Charge transfer with four strictly correlated electrons on 8 sites of a triangular lattice

A finite lattice model has four electrons, at most one per site. Along two unit vectors at 60°, the sites are A (1,0), B (2,0), C (3,0), D (0,1), E (1,1), F (2,1), G (0,2), H (1,2):

   A B C
  D E F
   G H

The softened Coulomb pair energy 180/(r + 2) is rounded to w = 60, 48, 45, 39 at squared distances r² = 1, 3, 4, 7. For 0 ≤ x ≤ 0.8 the mean occupations are ρ = A 0.5, B 0.7, C x, D 0.2 + x, E 1 − x, F 0.8 − x, G 0.3, H 0.5. A plan is a mixture of configurations (lists of occupied sites) with these means, and V(x) is the least mean repulsion of any plan.

The pair energies are
   B  C  D  E  F  G  H
A 60 45 60 60 48 48 45
B    60 48 60 60 45 48
C       39 48 60 39 45
D          60 45 60 48
E             60 60 60
F                48 60
G                   60

Lower bounds. For a potential u on the sites, let c be the least of repulsion minus summed u over the 70 configurations. Averaging over a plan gives V(x) ≥ c + Σ u_i ρ_i(x), a line of slope u_C + u_D − u_E − u_F. Each u below is optimal at the stated x, and a configuration that attains c is in brackets.
1. At x = 0, u = (21, 30, 0, 12, 45, 30, 12, 21) has c = 333 − 117 = 216 (ABEH) and Σuρ = 117 − 63x, so V ≥ 333 − 63x.
2. At x = 0.8, u = (21, 27, 0, 21, 36, 15, 12, 9) has c = 309 − 78 = 231 (ABDH) and Σuρ = 89.7 − 30x, so V ≥ 320.7 − 30x.
3. Lines 1 and 2 cross at x ≈ 0.37, where u = (18, 24, 0, 15, 36, 21, 9, 12) has c = 309 − 72 = 237 (ABFG) and Σuρ = 90.3 − 42x, so V ≥ 327.3 − 42x.
4. Lines 1 and 3 cross at x ≈ 0.27, where u = (15, 24, 0, 12, 39, 24, 12, 15) has c = 309 − 75 = 234 (ABFG) and Σuρ = 96 − 51x, so V ≥ 330 − 51x.
5. Lines 2 and 3 cross at x = 0.55, where u = (21, 27, 0, 18, 36, 18, 9, 9) has c = 309 − 75 = 234 (ABDH) and Σuρ = 90.6 − 36x, so V ≥ 324.6 − 36x.
6. Lines 3 and 5 cross at x = 0.45, where u = (21, 27, 0, 15, 36, 18, 6, 9) has c = 309 − 72 = 237 (ABDH) and Σuρ = 89.1 − 39x, so V ≥ 326.1 − 39x.

Upper bounds. At both ends, and wherever the highest line changes, a plan attains it:
x = 0: 0.3 AEFH + 0.3 BEFG + 0.2 ABEH + 0.2 BDEF costs 0.3·333 + 0.3·333 + 0.2·333 + 0.2·333 = 333.
Lines 1 and 4, x = 3/12 = 0.25: 0.25 ACEH + 0.2 ABFG + 0.2 BDEF + 0.2 BDEH + 0.05 AEFG + 0.05 BDFH + 0.05 BEFG costs 0.25·303 + 0.2·309 + 0.2·333 + 0.2·324 + 0.05·324 + 0.05·309 + 0.05·333 = 317.25.
Lines 4 and 3, x = 2.7/9 = 0.3: 0.2 ABFG + 0.2 ACEH + 0.2 BDEF + 0.2 BDEH + 0.1 ACEG + 0.1 BDFH costs 0.2·309 + 0.2·303 + 0.2·333 + 0.2·324 + 0.1·300 + 0.1·309 = 314.7.
Lines 3 and 6, x = 1.2/3 = 0.4: 0.2 ABFG + 0.2 BDEF + 0.2 BDEH + 0.1 ACDH + 0.1 ACEG + 0.1 ACEH + 0.1 BCDH costs 0.2·309 + 0.2·333 + 0.2·324 + 0.1·282 + 0.1·300 + 0.1·303 + 0.1·288 = 310.5.
Lines 6 and 5, x = 1.5/3 = 0.5: 0.2 ABFG + 0.2 ACDH + 0.2 BDEH + 0.1 ACEG + 0.1 BCDE + 0.1 BCDH + 0.1 BDEF costs 0.2·309 + 0.2·282 + 0.2·324 + 0.1·300 + 0.1·315 + 0.1·288 + 0.1·333 = 306.6.
Lines 5 and 2, x = 3.9/6 = 0.65: 0.2 ABDH + 0.2 BCDE + 0.15 ACDH + 0.15 ACEG + 0.15 BCDH + 0.15 BDFG costs 0.2·309 + 0.2·315 + 0.15·282 + 0.15·300 + 0.15·288 + 0.15·306 = 301.2.
x = 0.8: 0.3 ACDH + 0.3 BCDG + 0.2 ABDH + 0.2 BCDE costs 0.3·282 + 0.3·291 + 0.2·309 + 0.2·315 = 296.7.
Mixing neighbouring plans attains it in between, so V is exact throughout. Its greatest sag below its end-to-end chord is 4.69, and relative to that the largest gap was 45% with 2 lines, 13% with 3 or 4 and 3.2% with 5.

At a kink two potentials are optimal, so their difference stops a combination of counts n from fluctuating:
x | slope | in every optimal plan
0.25 | −63 → −51 | n(CDG) = 1
0.3 | −51 → −42 | 2n(AD) + n(BC) = 3
0.4 | −42 → −39 | 2n(AB) + n(CDE) = 4
0.5 | −39 → −36 | n(DG) = 1
0.65 | −36 → −30 | n(DG) − n(F) = 1
For any bias b between −63 and −51, V(x) − bx is least at x = 0.25.